Exactly solvable pieces for the spin-1 Heisenberg model on the J₁–J₂ pyrochlore lattice, J = (−1, 1/2)

Spins 1 sit on the infinite J₁–J₂ pyrochlore lattice. Its 3D cell has four sites (A1 to A4), and A2(0,0,1) is A2 shifted by (0,0,1) cells. Each cell's 36 bonds form two symmetry classes:
class 1, J₁ = −1: A1–A2, A1–A2(0,0,1), A1–A3, A1–A3(1,0,0), A1–A4, A1–A4(0,1,0), A2–A3(1,0,0), A2–A3(0,0,−1), A2–A4(0,1,0), A2–A4(0,0,−1), A3–A4, A3–A4(−1,1,0) (first neighbours, making a connected net)
class 2, J₂ = 1/2: A1–A2(−1,0,0), A1–A2(0,−1,0), A1–A2(1,0,1), A1–A2(0,1,1), A1–A3(0,1,0), A1–A3(0,0,−1), A1–A3(1,−1,0), A1–A3(1,0,1), A1–A4(1,0,0), A1–A4(0,0,−1), A1–A4(−1,1,0), A1–A4(0,1,1), A2–A3, A2–A3(0,1,0), A2–A3(1,0,−1), A2–A3(1,−1,−1), A2–A4, A2–A4(1,0,0), A2–A4(0,1,−1), A2–A4(−1,1,−1), A3–A4(−1,0,0), A3–A4(0,1,0), A3–A4(−1,0,−1), A3–A4(0,1,1) (second neighbours, making a connected net)
H = Σ J Sᵢ·Sⱼ counts each bond once, with ħ = 1. Bound the ground-state energy per site, e.

Decimal bounds are rounded outwards (lower ones down, upper ones up). Gaps and percentages come from the printed numbers.

Let cₖ be the mean of ⟨S·S⟩ over class k. The classes have 3 and 6 bonds per site, so e = −3c₁ + 3c₂. An operator inequality on a small piece, averaged over its symmetry copies, constrains c₁ and c₂ in any state. Minimizing e under such constraints gives a lower bound. A piece's sites are numbered as listed, and a sum of spins shares its letter with its quantum number.

Single bonds allow −2 ≤ c₁, c₂ ≤ 1, so e ≥ −9, with the optimum c = (1, −2).

Stars.
(a) On the twelve-arm star {A1, A2(−1,0,0), A2(0,−1,0), A3(0,1,0), A3(0,0,−1), A4(1,0,0), A4(0,0,−1), A2(1,0,1), A2(0,1,1), A3(1,−1,0), A3(1,0,1), A4(−1,1,0), A4(0,1,1)}, K = S₂+…+S₁₃ and T = S₁+K give S₁·K = (1/2)T(T+1) − (1/2)K(K+1) − 1, with minimum −13 at (K, T) = (12, 11) (next −12 at (11, 10), then −11 at (10, 9)). Its twelve bonds of class 2 give 12c₂ ≥ −13, which the last optimum's −24 violates.
By c₁ ≤ 1 and (a), e = 3(−c₁) + (1/4)(12c₂) ≥ −3 − 13/4 = −25/4, now at c = (1, −13/12).

Simplices.
(b) On the triangle {A1, A2(−1,0,0), A3(0,0,−1)}, T = S₁+S₂+S₃ gives S₁·S₂ + S₁·S₃ + S₂·S₃ = (1/2)T(T+1) − 3, with minimum −3 at T = 0 (next −2 at 1, then 0 at 2). Its three bonds of class 2 give 3c₂ ≥ −3, which the last optimum's −13/4 violates.
By c₁ ≤ 1 and (b), e = 3(−c₁) + (3c₂) ≥ −3 − 3 = −6, now at c = (1, −1).

Complete multipartite pieces.
(c) On the square {A1, A2, A3(0,1,0), A4(1,0,0)} (opposite corners first), K = S₁+S₂, L = S₃+S₄ and T = K+L give K·L = (1/2)T(T+1) − (1/2)L(L+1) − (1/2)K(K+1), with minimum −6 at (K, L, T) = (2, 2, 0) (next −5 at (2, 2, 1)). Its four bonds of class 2 give 4c₂ ≥ −6, which the last optimum's −4 satisfies.
They gain nothing, as c = (1, −1) still satisfies all 14 inequalities kept for these pieces. The others aren't listed here.

Pieces with weighted inner bonds.
(d) On the triangle {A1, A2, A3}, K = S₂+S₃ and T = S₁+K give −S₁·K + S₂·S₃ = −(1/2)T(T+1) + K(K+1) − 1, with minimum −2 at (K, T) = (0, 1) and (1, 2) (next −1 at (2, 3), then 0 at (1, 1)). Its bonds 1–2, 1–3 (class 1) and 2–3 (class 2), counted with their weights, give −2c₁ + c₂ ≥ −2, which the last optimum's −3 violates.
By (b) and (d), e = (1/2)(3c₂) + (3/2)(−2c₁ + c₂) ≥ −3/2 − 3 = −9/2, now at c = (1/2, −1).

Trial states give upper bounds.
Put the whole cell up, reversing with each step along the first or second axis. Then 4 of 12 and 16 of 24 bonds are antiparallel, so c = (1/3, −1/3) and e ≤ −2.
On each antiparallel bond of class 2, with i up and j down, now apply exp(−2iθ SˣᵢSʸⱼ), and write s = sin θ, u = cos θ. These gates commute, and a partner of spin S shortens a site's mean spin by u^(2S). Summing 2S over a site's partners gives m = 16. With g = uᵐ⁻¹, a gated bond's ⟨S·S⟩ is multiplied by gᵢgⱼ + s(gᵢ + gⱼ), and any other's by u^(2S) for each partner that its ends don't share:
  c₁ = (1/2)u²⁴ − (1/6)u³²
  c₂ = (1/3)u²⁸ − (2/3)u³⁰ − (4/3)su¹⁵
At s = 0.07, c ≈ (0.317310, −0.398089) and e ≤ −2.1461.

Each row keeps the pieces above it, except in the last column. Gaps run from the exact fractions above to the −2.1461 of the gated state, relative to its magnitude.
pieces added | inequalities kept for these pieces (the strongest for each left side) | e ≥ | gap | e ≥ from these and single bonds
single bonds | 4 | −9.0000 | 319% | −9.0000
stars | 4 | −6.2500 | 191% | −6.2500
simplices | 4 | −6.0000 | 180% | −6.0000
complete multipartite pieces | 14 | −6.0000 | 180% | −7.5000
pieces with weighted inner bonds | 323 | −4.5000 | 110% | −4.5000
The last column also rests on:
  4c₂ ≥ −4, from weights 2 (2–3) and 1 (1–2, 1–3) on the triangle {A1, A2(−1,0,0), A3(0,0,−1)}
  for complete multipartite pieces, e = 3(−c₁) + (3/4)(4c₂) ≥ −3 − 9/2 = −15/2
  for pieces with weighted inner bonds, e = (3/2)(−2c₁ + c₂) + (3/8)(4c₂) ≥ −3 − 3/2 = −9/2
Of the inequalities kept in all rows together, 340 aren't printed above, as no bound in the table needs them.

So −4.5000 ≤ e ≤ −2.1461. The gated state leaves slack 1.8057 in (b) and 0.9673 in (d). Multiplied by 1/2 and 3/2, that is 38% and 62% of the gap of 2.3539. With e ≤ −2.1461, single bonds and the lettered inequalities force c₁ ≥ −0.285; −1.000 ≤ c₂ ≤ 0.285.

Varying J₂ alone also uses:
  −4c₁ + c₂ ≥ −3, from weights 1 (2–3) and −2 (1–2, 1–3) on the triangle {A1, A2, A3}
The bound is then a broken line:
J₂ | optimal c | e ≥
0 to 1/8 | (1, 1) | −3 + 6J₂
1/8 to 2 | (1/2, −1) | −3/2 − 6J₂
From J₂ = 0 to 1/8 the bound equals the energy of the fully polarized state, which is therefore a ground state there.